The best order of 4 unequal ions in a linear harmonic trap

4 classical particles move on the x axis: 1 of kind A (charge q = 1, trap energy 0.5x²), 2 of kind B (charge q = 1, trap energy x²) and 1 of kind C (charge q = 2, trap energy 2x²). A pair at distance r adds qq′/r. Find the order in the ground state, and enclose its energy E₀.

Bounds, including the cost of other orders, are rounded outwards (lower ones down, upper ones up), and the closest rival's energy down and its slack up. Percentages come from the printed bounds.

Clusters first. Write each trap energy as kx²/2. The k total 9, so Lagrange's identity bounds the trap energy below by Σ_pairs kk′r²/18, and each pair can be minimized alone.
pair | number | energy | best r | minimum
AB | 2 | (1/9)r² + 1/r | 1.651 | 0.9086
AC | 1 | (2/9)r² + 2/r | 1.651 | 1.8171
BB | 1 | (2/9)r² + 1/r | 1.31 | 1.1447
BC | 2 | (4/9)r² + 2/r | 1.31 | 2.2894
So E₀ ≥ 9.35. The sum of a triple's three such pair energies has the minimum (certified as below) ABB 3.191 (×1), ACB 5.305 (×2), BCB 6.240 (×1). Each pair lies in 2 triples, and dividing the total by 2 gives E₀ ≥ 10.02.

In a fixed order each pair energy is convex in x′ − x, so it lies above its tangent at trial positions, a constant force qq′/r². The particles then decouple. With G the net force on one from the others, minimizing kx²/2 − Gx gives E ≥ E_trial − Σ (kx − G)²/(2k) for that whole order. Take ABCB at −1.71, −0.74, 0.2, 1.2. For each later particle, a row gives the distance, the pair energy and the force on that particle.
A₁ | 0.97, 1.03093, 1.063 | 1.91, 1.04712, 0.548 | 2.91, 0.34364, 0.118
B₂ | 0.94, 2.12766, 2.263 | 1.94, 0.51546, 0.266
C₃ | 1, 2, 2
particle | G | kx | slack
A₁ | −1.729 | −1.71 | 0.00018
B₂ | −1.466 | −1.48 | 4.9×10⁻⁵
C₃ | 0.811 | 0.8 | 1.5×10⁻⁵
B₄ | 2.384 | 2.4 | 6.4×10⁻⁵
The rows' pair energies sum to 2.42169 + 2.64312 + 2, and the trap adds 3.52965. The minimum for ABCB is therefore in [10.59415, 10.59447].

trial for ABCB | lower | upper | gap/E₀
equal spacing 1 from −1.8, matched to the equilibrium | 10.553 | 10.614 | 0.58%
equilibrium rounded to 0.1 | 10.564 | 10.601 | 0.35%
equilibrium rounded to 0.01 | 10.59415 | 10.59447 | 0.0030%
equilibrium rounded to 0.001 | 10.5943915 | 10.5943955 | 3.8×10⁻⁵%
Measured from the final upper bound, the cluster bounds leave 12% and 5.4%.

The closest rival, ACBB, taken at −1.67, −0.44, 0.47, 1.25, has the unbalanced forces 0.012, −0.033, 0.05, −0.039, so it can't go below its energy less its slack, 10.6641 − 0.0013 = 10.6628. Certifying all 6 orders (up to reflection) at their equilibria, in interval arithmetic, took under 0.01 s.
rank | order | spacings | E, at least
1 | ABCB | 0.98, 0.94, 1.00 | 10.5943946
2 | ACBB | 1.23, 0.91, 0.77 | 10.6639
3 | ABBC | 0.96, 0.72, 0.92 | 10.793
4 | BACB | 0.72, 0.93, 0.99 | 11.525
5 | BABC | 0.71, 0.72, 0.90 | 11.73
6 | BBAC | 0.74, 0.68, 0.88 | 11.95
The first equilibrium's energy is at most 10.5943947. So 10.5943946 ≤ E₀ ≤ 10.5943947, and the ground state is ABCB. Any inequivalent order costs at least 0.069 more, about 0.65% of E₀.